Delsarte–Yudin and Cohn–Woo three-point bounds for 18 particles on the sphere S⁵ with the Gaussian core exp(−2.5r²)

N = 18 classical particles lie on the unit sphere in ℝ⁶, and r is the chord between two. The energy E sums exp(−2.5r²) over all 153 pairs, and E₀ is its minimum.

Bounds are rounded outwards (lower ones down, upper ones up). The percentages that pairs and triples leave or close come from the printed bounds.

With t = x·y = 1 − r²/2, a pair has f(t) = exp(5t − 5). The zonal polynomials of S⁵ are P₁ = t, P₂ = (6t² − 1)/5, P₃ = (8t³ − 3t)/5, P₄ = (80t⁴ − 48t² + 3)/35, … By the addition theorem, each structure factor S_k = 1 + (1/9) Σ_pairs P_k(t) is a sum of squares. For h = Σ c_k P_k,
E = 162 c₀ − 9 h(1) + Σ_pairs (f − h) + 9 Σ_(k≥1) c_k S_k,
so E₀ ≥ 162 c₀ − 9 h(1) if h ≤ f and c₁, c₂, … ≥ 0.

Where should h touch f? The uniform moments are ⟨t^j⟩ = 0, 1/6, 0, 1/16, … If S₁ to S_m vanished, a particle's 17 partners would have Σ t^j = 18⟨t^j⟩ − 1 = −1, 2, −1, 1/8, … up to j = m. Rule m, the Gauss or Radau quadrature for these sums, puts w partners at each root t of a polynomial. As f's derivatives are nonnegative, its Hermite interpolant there is an h ≤ f. Each has c_k ≥ 0, and proves E₀ ≥ 9 Σ w f. The last column is the rule's own 1 + Σ w P_(m+1)(t), which no real configuration can make negative. All entries are calculated from the unrounded t and w.
m | polynomial | t (w) | f(t) | lower bound | S_(m+1)
1 | 17t + 1 | −1/17 (17) | 0.005021 | 0.768 | −2.3
2 | (t + 1)(16t − 1) | −1 (1.94), 1/16 (15.06) | 4.540×10⁻⁵, 0.009210 | 1.248 | −1.5
3 | 11t² + 5t − 1 | −0.605 (4.71), 0.150 (12.29) | 0.0003274, 0.01429 | 1.5942 | 1.2
At m = 4, the rule has a root outside (−1, 1). Rule 3 has S₅ = 2.1, S₆ = 0.64, S₇ = 0.40, S₈ = 1.3, S₉ = 1.2, and nothing negative up to k = 16, so by duality those degrees add nothing.

For an explicit h of degree 3, round the nodes to −0.6, −0.6, 0.15, 0.15 (doubled where h is tangent). Calculated unrounded and shown to 6 decimals, f's divided differences are
order 0: 0.000335, 0.000335, 0.014264, 0.014264
order 1: 0.001677, 0.018572, 0.071321
order 2: 0.022526, 0.070333
order 3: 0.063742
h = 0.000335 + 0.001677(t + 0.6) + 0.022526(t + 0.6)² + 0.063742(t + 0.6)²(t − 0.15)
= 0.006009 + 0.040182t + 0.089455t² + 0.063742t³
= 0.020918 + 0.064085 P₁ + 0.074546 P₂ + 0.039839 P₃.
Here f − h = (t + 0.6)²(t − 0.15)² f⁽⁴⁾(ξ)/24 ≥ 0, h(1) = 0.19939 and E₀ ≥ 1.594.

Could real particles follow rule 3? Call its shells A, B. The polynomials ℓ_a = Σ ℓ_ak P_k that are 1 on shell a and 0 on the others are 0.199 − 1.3242 P₁, 0.801 + 1.3242 P₁. Sums of their products would be uniform averages, so a pair in shell c, at t, would carry 18 Σ ℓ_ak ℓ_bk P_k(t)/n_k − ℓ_a(1)δ_bc − ℓ_b(1)δ_ac triangles with the other sides a and b, where n_k = 1, 6 counts harmonics. The table uses the unrounded t and ℓ.
ab on c | Gram determinant | count
AA on A | −0.54 | −0.219
AB on A | 0.356 | 3.926
BB on A | 0.562 | 8.366
AA on B | 0.356 | 1.504
AB on B | 0.562 | 3.204
BB on B | 0.939 | 8.088
The count is negative for AA on A. About one particle, each of its B partners would see others at azimuthal cosines −0.642 (×3.204), 0.131 (×8.088), so (from the unrounded values) their structure factors on S⁴ would start 0, 0, 0.3, 1.29, 2.05, 0.47.

For three distinct particles x, y, z let u = x·y, v = x·z, p = y·z − uv and q = (1 − u²)(1 − v²). The zonal polynomials of the azimuths about x become Q₀ = 1, Q₁ = p, Q₂ = (5p² − q)/4, Q₃ = (7p³ − 3pq)/4, Q₄ = (21p⁴ − 14p²q + q²)/8, Q₅ = (33p⁵ − 30p³q + 5pq²)/8, … Averaged over triples, M_k[i, j] = 16⟨u^i v^j Q_k⟩ + ⟨u^(i+j) (1 − u²)^k⟩ is positive semidefinite, by the same addition theorem, and the Gram determinant requires q ≥ p². A semidefinite program adds this up to total degree D, and interval arithmetic verifies its bound.
D | moments | nearest shells t (w) with w > 0.06, uncertified | lower bound | seconds
6 | 22 | −1 (0.1), −0.59 (4.5), −0.05 (1), 0.16 (11.4) | 1.6135 | 0.2
8 | 40 | −0.57 (5.2), 0.16 (11.8) | 1.6494 | 1.0
10 | 66 | −0.57 (5.2), 0.16 (11.8) | no gain | 0.5
12 | 101 | −0.57 (5.2), 0.16 (11.8) | no gain | 2.3

The best of 1000 numerical descents has, numerically, 3 kinds of site (12 + 4 + 2), with t from −0.799 to 0.288. Its verified energy gives 1.6494 ≤ E₀ ≤ 1.6883. Pairs alone leave 5.6% of the upper bound. Triples close 20.5% of that at D = 6, 58.7% at D = 8, 58.7% at D = 10 and 58.7% at D = 12, leaving 2.3%.

At D = 8 the gain over pairs (uncertified) falls to 55% without M₀, 35% without M₁ and 77% without M₂. It stays above 95% without any one of q ≥ p², M₃ and M₄. S₁ to S₅ are 0, 0, 0.15, 0.99, 2.1 in the relaxed optimum (where 0 means under 10⁻⁴) and 2.1×10⁻⁵, 0.015, 0.094, 1.2, 1.9 in the trial. On the trial, the certificate's slack comes from penalized triangles (67%), M₁ (15%), M₂ (14%) and smaller terms (4%). No pair's slack can exceed the gap, so interval bounds on it show that a ground state has every r ≥ 0.03.